Proving the ground-state spin of a seven-site cluster with 13 bonds as a hopping varies

The seven sites have one orbital each, and the 13 bonds are 1–2–…–7, 1–6, 1–7, 2–5, 2–7, 3–5, 4–7 and 5–7. The Hamiltonian is H = −t Σ hᵢⱼ + U Σ nᵢ↑nᵢ↓, where hᵢⱼ = Σσ (c†ᵢσ cⱼσ + h.c.) hops along a bond. Here t = 1 and U = 8, so energies are in units of t.

Let H(λ) be this Hamiltonian with the hopping on 4–5 multiplied by λ. E(S) is the finite model's lowest energy with eight electrons and total spin S. Which spin is lowest at each point of 1.2 ≤ λ ≤ 2.4?

Lower bounds are rounded down, intervals where the spin is proved are rounded inwards, and those that contain a crossing outwards. Percentages come from the printed intervals.

Values on a grid prove nothing in between, but each E is a minimum of functions linear in λ, and so is concave. It therefore lies above the chord through any two lower bounds, between their points, and below the straight line ⟨H(λ)⟩ of any one trial state, whose slope is that state's hopping energy on the scaled bonds per unit λ. The lower bounds below come from verified Cholesky factorizations (the numbers of multiplets are 490 for S = 0 and 588 for S = 1; 0.8 s in all), and the lines from the lowest state at each point, rounded upwards.

λ | E(0) ≥ | line above E(0) | E(1) ≥ | line above E(1) | other spins ≥
1.2 | 2.8856 | 3.3886 − 0.4191λ | 3.1024 | 3.668 − 0.4712λ | 3.4848
2 | 2.4133 | 3.965 − 0.7758λ | 2.4188 | 4.8427 − 1.2118λ | 2.7626
2.02 | 2.3977 | 3.985 − 0.7857λ | 2.3945 | 4.8644 − 1.2226λ | 2.7398
2.4 | 2.0127 | 5.3553 − 1.3927λ | 1.8970 | 5.22 − 1.3845λ | 2.2722

The lines above E(0) from λ = 1.2 and 2 meet at λ ≈ 1.6159, at a height of 2.7114. The nearest rival chord, under E(1), is at 2.7470 there and clears both ends too, so S = 0 on that whole interval. Between λ = 2 and 2.02, the chord under E(1) minus the line 3.965 − 0.7758λ above E(0) goes from 0.0054 to −0.003384, which gives S = 0 from 2 up to 2.0122. Between λ = 2.02 and 2, the chord under E(0) minus the line 4.8644 − 1.2226λ above E(1) goes from 0.002952 to −0.0059, which gives S = 1 from 2.02 down to 2.0134. The points were chosen one at a time, each near the middle of a long stretch that was still open. Using every interval's chords and the lines from its two ends, they decide this much:

point added | proved | share of the range left open
1.2 and 2.4 | S = 0 on (1.2, 1.57); S = 1 on (2.23, 2.4) | 55%
2 | S = 0 on (1.2, 2.01); S = 1 on (2.03, 2.4) | 1.7%
2.02 | S = 0 on (1.2, 2.0122); S = 1 on (2.0134, 2.4) | 0.10%

The singlet and the triplet cross somewhere in 2.0122 ≤ λ ≤ 2.0134. At λ = 2.02 their lines' slopes are −0.7857 and −1.2226, so raising λ favours the triplet.